Ground state of 8 logarithmic charges on the interval (0, 1) beside 2 fixed charges

8 classical unit charges move on the interval (0, 1), with the pair energy −ln|x − x′|. Each also has the energy U(x) = −(1/2) ln|x| − 5 ln|x − 1|, from a charge 1/2 fixed at 0 and a charge 5 fixed at 1. Find the lowest energy E₀, and how close small clusters come to it from below.

Bounds are rounded outwards (lower ones down, upper ones up). Gaps come from the printed bounds.

With the order fixed, every term is convex, so the energy lies above its tangent plane and a stationary point is that sector's minimum. Following Stieltjes, let y = Π(x − x_i). The force on x_i from the other mobile charges is y″/(2y′), and must equal U′ = −(1/2)/x − 5/(x − 1). So (x² − x)y″ + (11x − 1)y′ vanishes at all 8 zeros of y, and is a multiple of y. The leading power fixes the factor as 144.

The operator acts as x ↦ 11x − 1, x² ↦ 24x² − 4x, x³ ↦ 39x³ − 9x², x⁴ ↦ 56x⁴ − 16x³, x⁵ ↦ 75x⁵ − 25x⁴, x⁶ ↦ 96x⁶ − 36x⁵, x⁷ ↦ 119x⁷ − 49x⁶, x⁸ ↦ 144x⁸ − 64x⁷. Matching powers from the top, each coefficient is the one before times −64/25, −49/48, −12/23, −25/88, −16/105, −3/40, −4/133, −1/144, so y is proportional to the shifted Jacobi polynomial 1081575x⁸ − 2768832x⁷ + 2826516x⁶ − 1474704x⁵ + 418950x⁴ − 63840x³ + 4788x² − 144x + 1, with zeros at 0.01, 0.05, 0.121, 0.218, 0.336, 0.468, 0.607, 0.749.

The energy needs only symmetric functions. The discriminant Π(x_i − x_j)² is 2³⁰·3⁻¹⁴·5⁻²³·7⁷·11⁻¹⁰·13³·17⁷·19⁻⁸·23⁻¹², while |y(0)| = 3⁻²·5⁻²·11⁻¹·19⁻¹·23⁻¹ and |y(1)| = 2·3⁻²·5⁻¹·13·17·19⁻¹·23⁻¹. So
E₀ = −20 ln 2 + 18 ln 3 + 17.5 ln 5 − 3.5 ln 7 + 5.5 ln 11 − 6.5 ln 13 − 8.5 ln 17 + 9.5 ln 19 + 11.5 ln 23,
which lies between 63.730849 and 63.730850.

Cluster bounds, for comparison. Averaging over all subsets of m charges, E is 56/(m(m − 1)) times the mean energy of a subset in the weaker field tU, with t = (m − 1)/7. The same equation gives a subset's minimum. The last column is the gap per pair, relative to the unit coupling.
m | t | polynomial | best positions | minimum | factor | lower bound | gap
2 | 1/7 | 225x² − 144x + 4 | 0.029, 0.611 | 1.52480 | 28 | 42.694 | 75%
3 | 2/7 | 1075x³ − 1032x² + 216x − 4 | 0.02, 0.272, 0.667 | 5.59851 | 28/3 | 52.252 | 41%
4 | 3/7 | 13725x⁴ − 17568x³ + 6588x² − 720x + 10 | 0.016, 0.158, 0.408, 0.698 | 12.15430 | 14/3 | 56.720 | 25%
5 | 4/7 | 1579605x⁵ − 2527368x⁴ + 1358800x³ − 284400x² + 19800x − 220 | 0.014, 0.107, 0.274, 0.489, 0.717 | 21.22590 | 14/5 | 59.432 | 15%
6 | 5/7 | … | 0.012, 0.079, 0.199, 0.358, 0.542, 0.731 | 32.836074 | 28/15 | 61.294 | 8.7%
7 | 6/7 | … | 0.011, 0.062, 0.152, 0.275, 0.421, 0.579, 0.741 | 47.00058 | 4/3 | 62.667 | 3.8%